Two proposed lower bounds for masses 9, 1 and 4 and charges −1, −1/2 and 2

In the 3D continuum (ħ = 1), three particles with masses 9, 1 and 4 and charges −1, −1/2 and 2 have
H = p₁²/18 + p₂²/2 + p₃²/8 + 1/(2r₁₂) − 2/r₁₃ − 1/r₂₃.
E is the bottom of the spectrum at zero total momentum.
Test these claims.
(a) Give each attracted particle half of p₃²/8, for reduced masses 72/17 and 8/9, and drop the repulsion: E ≥ −(72/17)·2²/2 − (8/9)·1²/2.
(b) Particle 1 has at least −72/13, and screens particle 2's attraction from 1 to 1/2, so E ≥ −72/13 − 0.8·(1/2)²/2.

Final and intermediate bounds are rounded outwards (lower ones down, upper ones up) unless marked otherwise, with their coefficients rounded in the safe direction and the masses around a fixed centre up. Gaps come from the printed bounds.

1. A trial state. Any state's mean energy bounds E from above. Put r₁₂ = x + y, r₁₃ = x + z, r₂₃ = y + z, with volume r₁₂r₁₃r₂₃ dx dy dz. For the weight exp(−αx − βy − γz), let Π = αβγ. In units of 1/Π³, the overlap (the integral of 1) is 2(α + β + γ)(αβ + αγ + βγ) − 4Π, and the integral of 1/r₁₂ is 2α²β² + (α + β + γ)Π. By parts, ψ = e^(−F) has ⟨p²⟩ = ⟨∇²F⟩/2. Take ψ = exp(−r₁₂/2 − 13r₁₃/2).
ψ² has (α, β, γ) = (14, 1, 13), Π = 182 and overlap 2·28·209 − 4·182 = 10976. 1/r₁₂ gives 2·14² + 5096 = 5488, 1/r₁₃ gives 2·182² + 5096 = 71344 and 1/r₂₃ gives 2·13² + 5096 = 5434.
Then p₁² gives (1/2)·5488 + (13/2)·71344 = 466480, p₂² gives (1/2)·5488 = 2744 and p₃² gives (13/2)·71344 = 463736. The kinetic energy is (1/18)·466480 + (1/2)·2744 + (1/8)·463736 = 767291/9 and the net attraction is −(1/2)·5488 + 2·71344 + 5434 = 145378.
Multiplying the exponents by λ gives ⟨H⟩ ≤ 7.76737λ² − 13.2450λ. At λ ≈ 0.8526, E ≤ −13.2450²/(4·7.76737) ≤ −5.6463.

2. A bound that holds. Since p₃² = (p₁ + p₂)² = 0.72p₁² − 18p₂²/7 + (25/7)(0.28p₁ + p₂)², the kinetic energy is at least that of masses 3.44 and 2.8 around a fixed centre. Without 1/(2r₁₂) the ground state is exp(−6.88r₁₃ − 2.8r₂₃), at −6.88 − 1.4 = −8.28, and the next level is 1.05 higher. The bare ground state has ⟨r₁₂⟩ = 3/13.76 + 3/5.6 − (3·6.88² + 7·6.88·2.8 + 3·2.8²)/(2·9.68³) ≤ 0.5882, so by Cauchy–Schwarz 1/(2r₁₂) is at least (1/2)/0.5882 times its projector. That lifts this one state and leaves the next level where it is.
E ≥ −8.28 + min((1/2)/0.5882, 1.05) ≥ −7.4300.

3. The claims.
(a) comes to −8.9151 (rounded down), and is sound. The two atoms don't commute, but a sum of operators is at least the sum of their minima.
(b) comes to −5.6385 (rounded down), and is false: the trial state lies at least 0.0078 below it. By Newton's theorem 1/(2r₂₃) is the most that a spherical cloud can repel, so this is an upper bound.

Result: −7.4300 ≤ E ≤ −5.6463. Relative to the trial state's total binding, 5.6463, the gaps are 31.6% (Bazley) and 57.9% (claim (a)).